Is there a bond in the 3dδ state of OHe⁹⁺?

An electron in ℝ³ has H = −½Δ − 8/r_A − 2/r_B in atomic units, with A and B fixed R apart. In ξ = (r_A+r_B)/R and η = (r_B−r_A)/R, the level that becomes 3d in the united atom, 3dδ, has axial angular momentum m = 2, no node in ξ and no node in η. With its energy E(R), does W = E + 16/R have a well, or dip under its limit at infinite R?

Bounds are rounded outwards (lower ones down, upper ones up), with R²E rounded down and distances after "good to" up. The percentage and the limit on t come from the printed numbers, and are rounded down.

At large R, 3dδ becomes A's n = 3 parabolic state with n₁ = 0, n₂ = 0, at −32/9. There W ≈ −32/9 + 14/R + 9/(8R³) (uncertified), which repels at long range through the charges 2 and 7 of the fragments.

With E = −2p²/R², 2r_Ar_B(H−E) is the sum of X = −∂(ξ²−1)∂ + 4/(ξ²−1) + p²(ξ²−1) − 10Rξ on ξ > 1 and Y = −∂(1−η²)∂ + 4/(1−η²) + p²(1−η²) − 6Rη on |η| < 1. X's lowest eigenvalue α and Y's lowest β grow with p and cancel at the level, so 3dδ lies above a trial energy exactly when α + β > 0 there. On Laguerre and Legendre series, X and Y are diagonal plus a sum of squares. Dropping the squares beyond a cut gives exact floors under α and β, and zeroing the coefficients beyond it gives ceilings. At R = 30, cuts at N Laguerre and L Legendre terms give:
N | L | W ≥ | W ≤ | above −32/9?
2 | 12 | −6.650 | −2.660 | undecided
2 | 14 | −5.083 | −2.885 | undecided
2 | 16 | −3.838 | −3.010 | undecided
2 | 18 | −3.255 | −3.064 | yes
2 | 20 | −3.119 | −3.083 | yes
2 | 23 | −3.091 | −3.088 | yes

By the virial theorem the product RE falls as R grows, with slope −⟨−½Δ⟩. So a floor under E at R keeps W ≥ −32/9 inwards as far as (RE + 16)/(−32/9). From R = 30:
E(30) ≥ −3.63, so RW ≥ 30×(−3.63) + 16 = −92.9, good to 26.2.
E(26.2) ≥ −3.64, so RW ≥ 26.2×(−3.64) + 16 = −79.368, good to 22.4.
E(22.4) ≥ −3.65, so RW ≥ 22.4×(−3.65) + 16 = −65.76, good to 18.5.
E(18.5) ≥ −3.67, so RW ≥ 18.5×(−3.67) + 16 = −51.895, good to 14.6.
E(14.6) ≥ −3.7, so RW ≥ 14.6×(−3.7) + 16 = −38.02, good to 10.7.
E(10.7) ≥ −3.75, so RW ≥ 10.7×(−3.75) + 16 = −24.125, good to 6.8.
E(6.8) ≥ −3.85, so RW ≥ 6.8×(−3.85) + 16 = −10.18, good to 2.9.
E(2.9) ≥ −4.21, so RW ≥ 2.9×(−4.21) + 16 = 3.791, which isn't negative.
These 8 steps (70 ms) prove W ≥ −32/9 for all R ≤ 30. They exclude neither a well above −32/9 nor one beyond 30. The 14/R alone would allow steps of 14/(32/9) ≈ 3.94; the first is 3.8, and the shortest but the last 3.8.

As the lowest level of its symmetry, 3dδ also has a concave R²E, since in lengths scaled by R it is the minimum of expectation values that are linear in R. So its chords are floors, and 5 of them (with coefficients shown rounded) do the same work:
0 to 2: R²E from 0 to −17.82, so W ≥ 7.09/R ≥ 3.5450
2 to 5: R²E from −17.82 to −98.7, so W ≥ 36.1/R² − 10.96/R ≥ −0.7480
5 to 10: R²E from −98.7 to −375.46, so W ≥ 178.06/R² − 39.352/R ≥ −2.1743
10 to 20: R²E from −375.46 to −1462.17, so W ≥ 711.25/R² − 92.671/R ≥ −3.0186
20 to 30: R²E from −1462.17 to −3259.97, so W ≥ 2133.43/R² − 163.78/R ≥ −3.1433

At R = 30, E ≤ −3.6221 lies at least 0.0665 under −32/9, which is at least 12.4% of the repulsion 16/30. Multiplying both charges by t and dividing R by t multiplies E by t² and the repulsion by t³, so 3dδ would dip under its limit for t < 0.124.